Order of two Bloch levels at k = (0, 0, 1) in a body-centred tetragonal lattice with space group I4/mcm

A particle in the infinite continuum has H = −∇² + V, with

V = 4 C₁ − 2 C₂
C₁ = cos x cos y cos 2z
C₂ = sin 2x sin y cos z − sin x sin 2y cos z

The coordinates are the phases bᵢ·r of the conventional cell's reciprocal basis, so ∇² = ∂x² + ∂y² + 0.25∂z², with energies in units of ħ²b₁²/2m. Reciprocal vectors G = (h, j, l) have integer entries with h + j + l even, and |G|² = h² + j² + 0.25l².

At Bloch vector k = (0, 0, 1), sector A is even under (x, y, z) → (x, y, −z), and odd under (−x, y, z + π) and (−y, −x, z + π). Sector B is odd under (−x, y, z + π), (−y, −x, z + π) and (x, y, −z). Bound their lowest levels, E_A and E_B, and Δ = E_B − E_A.

Bounds are rounded outwards (lower ones down, upper ones up), and each term in a sum's upper bound is rounded up. Percentages and bounds on Δ come from the printed numbers.

Term by term V ≥ −(4×1 + 2×2) = −8, and subdividing the cell proves V ≥ v = −4.88.

Sector A has symmetrized waves of kinetic energy 0.25, 2.25, 2.25, …, of which five are needed.

function | kinetic energy t | mean square
f₁ = cos z | 0.25 | 1/2
f₂ = cos x cos y cos z | 2.25 | 1/8
f₃ = cos x cos y cos 3z | 4.25 | 1/8
f₄ = sin 2x sin y − sin x sin 2y | 5 | 1/2
f₅ = sin 2x sin y cos 2z − sin x sin 2y cos 2z | 6 | 1/4

C₁f₁ = (1/2) f₂ + (1/2) f₃
C₂f₁ = (1/2) f₄ + (1/2) f₅
Vf₁ = 2 f₂ + 2 f₃ − f₄ − f₅

So f₁ has energy θ = 0.25, and squared couplings (after normalization) w₂ = 2²/4 = 1, w₃ = 2²/4 = 1, w₄ = 1² = 1 and w₅ = 1²/2 = 0.5. W = V − v is nonnegative with mean 4.88 in f₁, so Cauchy–Schwarz gives W ≥ |Wf₁⟩⟨Wf₁|/⟨f₁, Wf₁⟩ (Aronszajn). This rank-one term lifts the lowest level of −∇² + v from −4.63 to at least E, for any E between that and the next level, −2.63, at which Σ w/(t + v − E) ≤ 4.88²/(E + 4.63) − 4.88. At E = −2.78 the left side is 1/0.15 + 1/2.15 + 1/2.9 + 0.5/3.9 ≤ 6.667 + 0.466 + 0.345 + 0.129 = 7.607 and the right is at least 7.992, so E_A ≥ −2.78. V averages 0 in f₂, so f₁ + u f₂ has energy (0.25 + u + 0.5625 u²)/(1 + 0.25 u²), and u = −0.83 gives E_A ≤ −0.16.

Sector B starts at t = 0.25, 2.25, 2.25, …, of which four are needed.

function | t | mean square
g₁ = sin z | 0.25 | 1/2
g₂ = cos x cos y sin z | 2.25 | 1/8
g₃ = cos x cos y sin 3z | 4.25 | 1/8
g₄ = sin 2x sin y sin 2z − sin x sin 2y sin 2z | 6 | 1/4

C₁g₁ = −(1/2) g₂ + (1/2) g₃
C₂g₁ = (1/2) g₄
Vg₁ = −2 g₂ + 2 g₃ − g₄

Here θ = 0.25, and w₂ = 2²/4 = 1, w₃ = 2²/4 = 1 and w₄ = 1²/2 = 0.5. Now W has mean 4.88, and E = −2.77 lies between −4.63 and −2.63. The sum is 1/0.14 + 1/2.14 + 0.5/3.89 ≤ 7.143 + 0.468 + 0.129 = 7.740, against 4.88²/1.86 − 4.88 ≥ 7.923, so E_B ≥ −2.77. V averages 0 in g₂, so g₁ + u g₂ has energy (0.25 − u + 0.5625 u²)/(1 + 0.25 u²), and u = 0.83 gives E_B ≤ −0.16.

So far −2.61 ≤ Δ ≤ 2.62, which leaves the order open. Now let P project on a sector's n functions of least kinetic energy, listed above or not. Ritz's upper bound ignores the rest. Schur's lower bound keeps the couplings to them, but lowers V to −4.88 among them. Aronszajn's lowers W = V + 4.88 ≥ 0 to WP(PWP)⁻¹PW, and also bounds the second level, which Temple's inequality needs.

sector | n | Ritz (upper) | Schur | Aronszajn | Temple | (upper − best lower)/splitting | time
A | 1 | 0.25 | −3.05 | −2.78 | no bound | 914% | 5 ms
A | 3 | −0.23 | −1.93 | −1.59 | no bound | 410% | 4 ms
A | 7 | −0.81 | −1.00 | −0.97 | −1.33 | 48% | 5 ms
A | 17 | −0.872 | −0.917 | −0.914 | −1.090 | 13% | 6 ms
A | 41 | −0.90471 | −0.90507 | −0.90505 | −0.90874 | 0.10% | 7 ms
A | 91 | −0.90501220 | −0.90501288 | −0.90501287 | −0.90502659 | 0.00020% | 20 ms
B | 1 | 0.25 | −3.00 | −2.77 | no bound | 911% | 5 ms
B | 3 | −0.23 | −1.51 | −1.34 | no bound | 335% | 4 ms
B | 8 | −0.540 | −0.605 | −0.598 | −0.759 | 18% | 5 ms
B | 18 | −0.5714 | −0.5745 | −0.5744 | −0.5933 | 0.91% | 6 ms
B | 40 | −0.573673 | −0.573685 | −0.573685 | −0.573837 | 0.0036% | 7 ms
B | 89 | −0.57368257 | −0.57368261 | −0.57368261 | −0.57368345 | 1.2×10⁻⁵% | 20 ms

Hence 0.33132959 ≤ Δ ≤ 0.33133030, and A is lower. Among all the levels at this k (uncertified), E_A is band 1 and E_B is band 3.

First-order perturbation theory gives Δ = 0, missing the splitting. Second order gives 0.25 − 1/2 − 1/4 − 1/4.75 − 0.5/5.75 ≈ −0.7975 for A, which is provably too high, by about 32% of |Δ|. For B it gives 0.25 − 1/2 − 1/4 − 0.5/5.75 ≈ −0.5870, which is provably too low, by about 4.0% of |Δ|.

Against E_A ≈ −0.9050, at n = 7 the Ritz value, −0.8167, is 0.0883 too high and the Schur bound, −0.9991, is 0.0941 too low. The omitted part of the state has mean kinetic energy 9.0 and mean potential −1.2 (uncertified), where the bound assumes −4.88. Giving every omitted function the least of their kinetic energies, 6.25, makes the Schur bound −1.2097, which multiplies its error by 3.2. Using the floor −8 instead makes the Schur bound −2.0977, which multiplies its error by 13.